A two-dimensional donor in a disc with a magnetic field: Temple and Lehmann bounds

In effective atomic units, H = ½(−i∇ + A)² − 2/r acts in the 2D continuum region r < 3, with ψ = 0 at r = 3. The vector potential A_φ = 0.125r describes a uniform field B = 0.25. States go as e^(imφ). Enclose E, the second level with m = −1. Levels are counted within that sector.

Bounds, including intermediate ones, are rounded outwards (lower ones down, upper ones up). Gaps and percentages come from the printed numbers.

If E < ρ ≤ E₃, the third level, then (H − E)(H − ρ) ≥ 0. That gives Temple's E ≥ ⟨H⟩ − variance/(ρ − ⟨H⟩) whenever ⟨H⟩ < ρ. Here ½(m/r + A_φ)² = 0.5/r² − 0.125 + 0.0078125r². The terms −0.125 + 0.0078125r² are at least −0.125. Removing the wall at r = 3 lowers every level, to the Coulomb level n = 1 + 5/2 = 7/2, so E₃ ≥ −2²/(2·3.5²) − 0.125 ≥ −0.2883. A share 0.39 of the kinetic energy holds −2/r above its level n = 3/2, −(8/9)/0.39. The other 0.61 sees the empty cavity, whose third level exceeds 5.749, so E₃ ≥ 0.61·5.749 − (8/9)/0.39 − 0.125 ≥ 1.102. The tangent 2/r ≤ (15/32)/r² + 32/15 turns the empty cavity's Bessel order 1 into 1/4. That function's third positive zero exceeds 9.042, so E₃ ≥ 9.042²/18 − 32/15 − 0.125 ≥ 2.283. Rounding down, take ρ = 2.2.

Put r = 3x and write the radial function as r f(x). On 0 < x < 1,
  Hf = [−64x f″ − 192f′ − (768 + 144x − 81x³)f]/(1152x).
The measure is x³ dx, and f needs f(1) = 0. The first three basis functions are
  f₁ = 1 − x,  Hf₁ = −(1/2)/x + 13/24 + (1/8)x + (9/128)x² − (9/128)x³
  f₂ = x − x²,  Hf₂ = −(1/6)/x − 2/9 + (13/24)x + (1/8)x² + (9/128)x³ − (9/128)x⁴
  f₃ = x² − x³,  Hf₃ = −4/9 + (1/6)x + (13/24)x² + (1/8)x³ + (9/128)x⁴ − (9/128)x⁵
i, j | ⟨fᵢ, fⱼ⟩ | ⟨fᵢ, Hfⱼ⟩ | ⟨Hfᵢ, Hfⱼ⟩
1, 1 | 1/60 | −215/21504 | 661847/41287680
1, 2 | 1/105 | −17/4608 | 376153/34062336
2, 2 | 1/168 | −403/967680 | 202229/19464192
1, 3 | 1/168 | −433/322560 | 1251571/136249344
2, 3 | 1/252 | 937/1330560 | ≈0.0108564252
3, 3 | 1/360 | 7519/5322240 | ≈0.0127714419

The 2×2 secular equation 884736ε² − 397184ε − 982875 = 0 has roots −0.85317 and 1.3022 (rounded up), so E ≤ 1.3022. Lehmann's vector, which maximizes the Temple bound, is near
  f = f₁ + f₂ = 1 − x²,
  Hf = −(2/3)/x + 23/72 + (2/3)x + (25/128)x² − (9/128)x⁴,
with ⟨H⟩ = −8609/20160 ≈ −0.427 and variance 0.9818. Subtracting 0.9818/2.627 ≈ 0.374 gives E ≥ −0.801.
The 3×3 secular equation ε³ − 4.70170ε² − 1.30786ε + 3.53105 ≈ 0 has roots −0.91757, 0.79822 and 4.8211 (rounded up), so E ≤ 0.79822. Lehmann's vector is near
  f = 4f₁ − 12f₂ + 7f₃ = 4 − 16x + 19x² − 7x³,
  Hf = 31/18 − (29/6)x + (247/96)x² − (1/4)x³ + (171/128)x⁴ − (63/128)x⁵,
with ⟨H⟩ = 53059/65472 ≈ 0.8104 and variance 0.059272. Subtracting 0.059272/1.3896 ≈ 0.0427 gives E ≥ 0.7677.

More polynomials close the gap, which is given relative to Δ = E₃ − E ≈ 2.80:
functions | Ritz upper | Temple with Ritz's vector | Lehmann lower | gap/Δ | seconds
2 | 1.4 | −3.2 | −0.9 | 0.82 | 0.003
3 | 0.799 | 0.693 | 0.768 | 0.011 | 0.003
4 | 0.793 | 0.774 | 0.782 | 0.0039 | 0.004
5 | 0.79190 | 0.79049 | 0.79132 | 2.1e-4 | 0.006
7 | 0.79185767 | 0.79185562 | 0.79185680 | 3.1e-7 | 0.01
9 | 0.79185763795 | 0.79185763710 | 0.79185763762 | 1.2e-10 | 0.01

The lower bound that each floor gives, with three functions (the last is min Hψ/ψ for a polynomial with two nodes):
floor | ρ | Lehmann
free atom | −0.2883 | no bound
shared kinetic energy | 1.102 | 0.6233
inverse-square tangent | 2.283 | 0.7711
local energy | 3.59 | 0.7900
At ρ = 2.2, raising the lower bound from 0.768 to 0.79185763762 closes 77% of the 3-function gap.

Local-energy bounds on the lowest level at five values of m:
m | lower | upper
1 | −0.6761 | −0.6760
0 | −7.9993 | −7.9992
−1 | −0.9261 | −0.9260
−2 | 0.0335 | 0.0336
−3 | 0.8489 | 0.8490
So E lies above the lowest levels of m = 1, 0, −1 and −2, and below every level of m = −3.